Solvable potentials from below for a quartic single well

(a) A particle on the line has H = −d²/dx² + V with V = 2x⁴ − x³/4 + x/2 (ħ²/2m = 1). E₀ < E₁ < … are its levels. Bound the first levels from below, each by its own solvable potential, and enclose the spacing E₁ − E₀.
(b) As in (a), with V = 2x⁴ − 2x³ + x/2.

Bounds are rounded outwards (lower ones down, upper ones up). Percentages and bounds on E₁ − E₀ come from the rounded numbers as printed.

(a) By the min–max principle, V ≥ V₀ + C everywhere puts each level at least C above the matching level of V₀. The best V₀ can differ for each n.

Level n = 0. The harmonic potential V₀ = 16x²/9 + 8x/27 has levels eₙ = (4/3)(2n + 1) − 1/81. Since
  V − V₀ + 1/2 = 2x⁴ − x³/4 − 16x²/9 + 11x/54 + 1/2 = (x + 2/3)²[2(x − 35/48)² + 71/1152] + 7x²/72 ≥ 0
min–max gives E₀ ≥ 107/81 − 1/2 = 133/162.

Level n = 1. The harmonic potential V₀ = 25x²/9 + 10x/27 has levels eₙ = (5/3)(2n + 1) − 1/81. Since
  V − V₀ + 51/50 = 2x⁴ − x³/4 − 25x²/9 + 7x/54 + 51/50 = 2(x² − x/16 − 7/10)² + (83/5760)(x − 392/249)² + 1441/336150 ≥ 0
min–max gives E₁ ≥ 404/81 − 51/50 = 16069/4050.

Level n = 2. The harmonic potential V₀ = 49x²/9 + 49x/270 has levels eₙ = (7/3)(2n + 1) − 49/32400. Since
  V − V₀ + 19/5 = 2x⁴ − x³/4 − 49x²/9 + 43x/135 + 19/5 = 2(x² − x/16 − 11/8)² + (55/1152)(x − 218/825)² + 1717/111375 ≥ 0
min–max gives E₂ ≥ 377951/32400 − 19/5 = 254831/32400.

Upper bounds. The eigenvalues of H on any two-dimensional subspace, its Ritz values, lie above E₀ and E₁ in turn. Take φ = e^(−9x²/8) and the orthogonal χ = xφ. Matrix elements are taken as (g, Hh) = ∫(g′h′ + Vgh). Averaging over the normalized φ², x is Gaussian with mean 0 and variance 2/9, so ⟨x⟩ = 0, ⟨x²⟩ = 2/9, ⟨x³⟩ = 0, ⟨x⁴⟩ = 4/27, ⟨x⁵⟩ = 0 and ⟨x⁶⟩ = 40/243. Then
  (φ, Hφ) = ⟨2x⁴ − x³/4 + 81x²/16 + x/2⟩ = 8/27 + 9/8 = 307/216
  (φ, Hχ) = ⟨2x⁵ − x⁴/4 + 81x³/16 + x²/2 − 9x/4⟩ = −1/27 + 1/9 = 2/27
  (χ, Hχ) = ⟨2x⁶ − x⁵/4 + 81x⁴/16 + x³/2 − 9x²/2 + 1⟩ = 80/243 + 3/4 − 1 + 1 = 1049/972
  ‖χ‖² = ⟨x²⟩ = 2/9
The Ritz values solve (E − 307/216)(E − 1049/216) = 2/81, so E₀ ≤ 113/36 − √((371/216)² + 2/81) < 1.42 and E₁ ≤ 113/36 + √((371/216)² + 2/81) < 4.87.

So 0.82 ≤ E₀ ≤ 1.42 and 3.96 ≤ E₁ ≤ 4.87, which gives 2.54 ≤ E₁ − E₀ ≤ 4.05. Numerically (not certified) the levels are 1.327, 4.792 and 9.394, so the lower bounds 0.82, 3.96 and 7.86 miss by 15%, 24% and 44% of the first spacing.

(b) Level n = 0. The harmonic potential V₀ = x² − x/3 has levels eₙ = (2n + 1) − 1/36. Since
  V − V₀ + 1/3 = 2x⁴ − 2x³ − x² + 5x/6 + 1/3 = 2(x² − x/2 − 2/5)² + (1/10)(x + 1/6)² + 19/1800 ≥ 0
min–max gives E₀ ≥ 35/36 − 1/3 = 23/36.

Level n = 1. The harmonic potential V₀ = 9x²/4 − 9x/10 has levels eₙ = (3/2)(2n + 1) − 9/100. Since
  V − V₀ + 49/50 = 2x⁴ − 2x³ − 9x²/4 + 7x/5 + 49/50 = 2(x² − x/2 − 7/10)² + x²/20 ≥ 0
min–max gives E₁ ≥ 441/100 − 49/50 = 343/100.

Level n = 2. The harmonic potential V₀ = 4x² − 8x/5 has levels eₙ = 2(2n + 1) − 4/25. Since
  V − V₀ + 17/6 = 2x⁴ − 2x³ − 4x² + 21x/10 + 17/6 = 2(x² − x/2 − 7/6)² + (1/6)(x − 7/10)² + 53/1800 ≥ 0
min–max gives E₂ ≥ 246/25 − 17/6 = 1051/150.

Upper bounds. Take φ = e^(−(x − 1/4)²) and the orthogonal χ = (x − 1/4)φ. Averaging over the normalized φ², x is Gaussian with mean 1/4 and variance 1/4, so ⟨x⟩ = 1/4, ⟨x²⟩ = 5/16, ⟨x³⟩ = 13/64, ⟨x⁴⟩ = 73/256, ⟨x⁵⟩ = 281/1024 and ⟨x⁶⟩ = 1741/4096. Then
  (φ, Hφ) = ⟨2x⁴ − 2x³ + 4x² − 3x/2 + 1/4⟩ = 73/128 − 13/32 + 5/4 − 3/8 + 1/4 = 165/128
  (φ, Hχ) = ⟨2x⁵ − 5x⁴/2 + 9x³/2 − 5x²/2 − 11x/8 + 7/16⟩ = 281/512 − 365/512 + 117/128 − 25/32 − 11/32 + 7/16 = 1/16
  (χ, Hχ) = ⟨2x⁶ − 3x⁵ + 41x⁴/8 − 29x³/8 − 11x²/4 + 57x/32 + 49/64⟩ = 1741/2048 − 843/1024 + 2993/2048 − 377/512 − 55/64 + 57/128 + 49/64 = 565/512
  ‖χ‖² = ⟨x² − x/2 + 1/16⟩ = 5/16 − 1/8 + 1/16 = 1/4
The Ritz values solve (E − 165/128)(E − 565/128) = 1/64, so E₀ ≤ 365/128 − √((25/16)² + 1/64) < 1.29 and E₁ ≤ 365/128 + √((25/16)² + 1/64) < 4.42.

So 0.63 ≤ E₀ ≤ 1.29 and 3.43 ≤ E₁ ≤ 4.42, which gives 2.14 ≤ E₁ − E₀ ≤ 3.79. Numerically (not certified) the levels are 1.205, 4.335 and 8.740, so the lower bounds 0.63, 3.43 and 7.00 miss by 18%, 29% and 56% of the first spacing.